Lowest level of a pentomino with hard, free and attractive walls

A · B
C D E

In the union of these 5 unit squares, a particle has the energy ∫|∇ψ|² + ∮αψ², so that ∂ψ/∂n + αψ = 0 on the boundary. Here α = −1 along the bottom of CDE and the top of D; α = 0 (free, or Neumann) along the left of AC, the top of A and the right of BE; and α = ∞ (hard, ψ = 0) on every other wall. Bound the lowest eigenvalue λ, in the continuum, and decide its sign. How does λ respond to a change of one wall?

Bounds are rounded outwards (lower ones down, upper ones up). Gaps come from the printed numbers.

Along a straight run of squares, the energy per unit probability is at least the lowest level of an interval with the same length and end coefficients.

direction | runs | length | α at the ends | level ≥
along x | A, B | 1 | 0, ∞ | 2.467
along x | CDE | 3 | 0, 0 | 0
along y | AC | 2 | −1, 0 | −1.067
along y | BE | 2 | −1, ∞ | −0.917
along y | D | 1 | −1, −1 | −2.383

No square's two runs are cheaper than D's, so slicing gives λ ≥ −2.383.

From above, try a piecewise bilinear ψ with these corner values:

 1  0  0  0
 5  0  0  5
15 15 15 15

Summed over A to E, ∫|∇ψ|² = (94 + 100 + 1000 + 1350 + 1000)/6 = 1772/3 and ∫ψ² = (124 + 100 + 3250 + 2700 + 3250)/36 = 2356/9. The integral of ψ² is 675 where α = −1. So λ ≤ −759/2356 ≤ −0.3221.

Hersch's method gives each shared edge its own number p, and adds p∫ψ² over that edge to the energy on one side and −p∫ψ² on the other, which changes nothing in total. Each square then separates into intervals with these Robin coefficients at their ends (α at walls), and λ is at least the lowest square's level. The table gives each interval's two coefficients and its ground state, with rounded constants and coordinates measured within the square, and adds up the exact levels, each rounded down.

square | x ends: ground state | y ends: ground state | level ≥
A | (0, ∞): cos(πx/2) | (−1.9, 0): cosh(1.97(1−y)) | 2.467 − 3.900 = −1.433
B | (∞, 0): sin(πx/2) | (−2, ∞): sinh(1.92(1−y)) | 2.467 − 3.668 = −1.201
C | (0, −0.5): cosh(0.772x) | (−1, 1.9): sinh(0.882(1−y) + 0.50) | −0.596 − 0.778 = −1.374
D | (0.5, 0.5): cos(0.960x − 0.48) | (−1, −1): cosh(1.54y − 0.77) | 0.921 − 2.383 = −1.462
E | (−0.5, 0): cosh(0.772(1−x)) | (−1, 2): sinh(0.871(1−y) + 0.47) | −0.596 − 0.759 = −1.355

Hence λ ≥ −1.462, set by D. Subdividing tightens this. Each row below uses the optimal p on its grid for the lower bound, and Rayleigh–Ritz with piecewise biquadratic functions for the upper one. The best trial state's kinetic energy is 1.53. Graded parts grow as 1:3:5:… from both ends.

parts per side | numbers p | functions | lower | upper | gap/kinetic energy | time
1 | 4 | 25 | −1.407 | −0.763 | 42% | 4 ms
2 equal | 28 | 91 | −1.261 | −0.840 | 28% | 10 ms
4 graded | 136 | 343 | −1.120 | −0.928 | 13% | 20 ms
8 graded | 592 | 1327 | −1.047 | −0.963 | 5.5% | 40 ms
16 graded | 2464 | 5215 | −1.013 | −0.977 | 2.4% | 0.2 s

The attraction pulls λ below zero, which the bilinear trial state is the first to prove.

With a single wall changed, the same two methods give these enclosures of λ, for seven of the eight walls.

wall | α | lower | upper
top of D | −1 → 0 | −0.833 | −0.801
bottom of CDE | −1 → 0 | 0.574 | 0.662
left of B | ∞ → 0 | −1.199 | −1.174
left of AC | 0 → ∞ | −0.753 | −0.701
top of B | ∞ → 0 | −1.032 | −0.981
top of A | 0 → ∞ | −1.015 | −0.964
right of BE | 0 → ∞ | −0.769 | −0.717